The vorticity at which a superconducting ring nucleates in a uniform field

The linearized Ginzburg–Landau operator H = (−i∇ − A)² acts on the continuum ring 1/2 < r < 1, with ∂ψ/∂r = 0 at r = 1/2 and ∂ψ/∂r = 0 at r = 1. The field is B = 2, in the hole too, so A_φ = r. Which angular factor e^(imφ) has the lowest level E, and what is E?

Bounds are rounded outwards (lower ones down, upper ones up). Gaps come from the printed numbers.

The enclosed flux is Φ = r² quanta, and sector m has the potential (m − Φ)²/r². Since 0.25 ≤ Φ ≤ 1, any m < 0 or m > 1 has a higher potential everywhere than the nearer of those two, and can't be lowest. Put r = 1/2 + ½x and call the radial function f(x). For f > 0 obeying the boundary conditions, a sector's lowest level lies within the range of Hf/f (Barta). When its numerator and denominator are expanded in x^j(1 − x)^(n − j), with n the larger degree, Hf/f is a weighted mean of the ratios of their coefficients. Numerical solutions suggest separating the sectors at 0.56.

m = 1: Hf = [−(16 + 32x + 16x²)f″ − (16 + 16x)f′ + (9 − 12x − 2x² + 4x³ + x⁴)f]/(4 + 8x + 4x²), with f′(1) = 0 and f′(0) = 0.
  f = 50 + 11x² − 16x³ + 9x⁴ − 2x⁵, f′ = 22x − 48x² + 36x³ − 10x⁴,
  Hf/f = (98 − 120x + 1407x² − 1164x³ − 563x⁴ + 750x⁵ − 47x⁶ + 24x⁷ + x⁸ − 2x⁹)/(200 + 400x + 244x² + 24x³ − 48x⁴ + 20x⁶ − 8x⁷).
The ratios are 98/200 ≈ 0.49, 762/2200 ≈ 0.35, 3975/10644 ≈ 0.37, 13557/29732 ≈ 0.46, 27628/52820 ≈ 0.52, 33668/61860 ≈ 0.54, 24800/47760 ≈ 0.52, 11008/23456 ≈ 0.47, 2880/6656 ≈ 0.43, 384/832 ≈ 0.46, all below 0.56.

m = 0: Hf = [−(16 + 16x)f″ − 16f′ + (1 + 3x + 3x² + x³)f]/(4 + 4x).
  f = 62 − 3x² + 2x³, f′ = −6x + 6x²,
  Hf/f = (158 + 186x − 105x² + 55x³ − 3x⁴ + 3x⁵ + 2x⁶)/(248 + 248x − 12x² − 4x³ + 8x⁴).
The ratios are 158/248 ≈ 0.64, 1134/1736 ≈ 0.65, 3195/4948 ≈ 0.65, 4655/7388 ≈ 0.63, 3762/6124 ≈ 0.61, 1620/2684 ≈ 0.60, 296/488 ≈ 0.61, all above 0.56.

So the ground state has m = 1. Polynomials fitted to flatten Hf/f about the numerical energies, checked exactly, for it and for m = 0, which lies about 0.157 higher:
degree | E ≥ | E ≤ | m = 0 level ≥ | ≤ | E's gap/splitting | seconds
3 | 0.1 | 1.3 | 0.616 | 0.630 | 7.6 | 0.01
4 | 0.32 | 0.63 | 0.617 | 0.630 | 2.0 | 0.01
6 | 0.457 | 0.476 | 0.62358 | 0.62417 | 0.12 | 0.02
8 | 0.46612 | 0.46702 | 0.623871 | 0.623893 | 0.0057 | 0.03
11 | 0.4665564 | 0.4665646 | 0.62388203 | 0.62388219 | 5.2e-5 | 0.04
15 | 0.466560488 | 0.466560502 | 0.62388210876 | 0.62388210895 | 8.9e-8 | 0.07

The candidate sectors' lowest levels are about 0.624 (m = 0) and 0.467 (m = 1). The commutator bound H ≥ B would claim 2, which is false here: it omits a boundary term.

The lowest sector as B is scaled:
factor | m | lower | upper
0.3 | 0 | 0.0562 | 0.0563
0.55 | 0 | 0.1889 | 0.1890
0.85 | 0 | 0.4509 | 0.4510
1 | 1 | 0.4665 | 0.4666
1.1 | 1 | 0.3988 | 0.3989
So E is lower at factor 1.1 than at 1, although the field is stronger.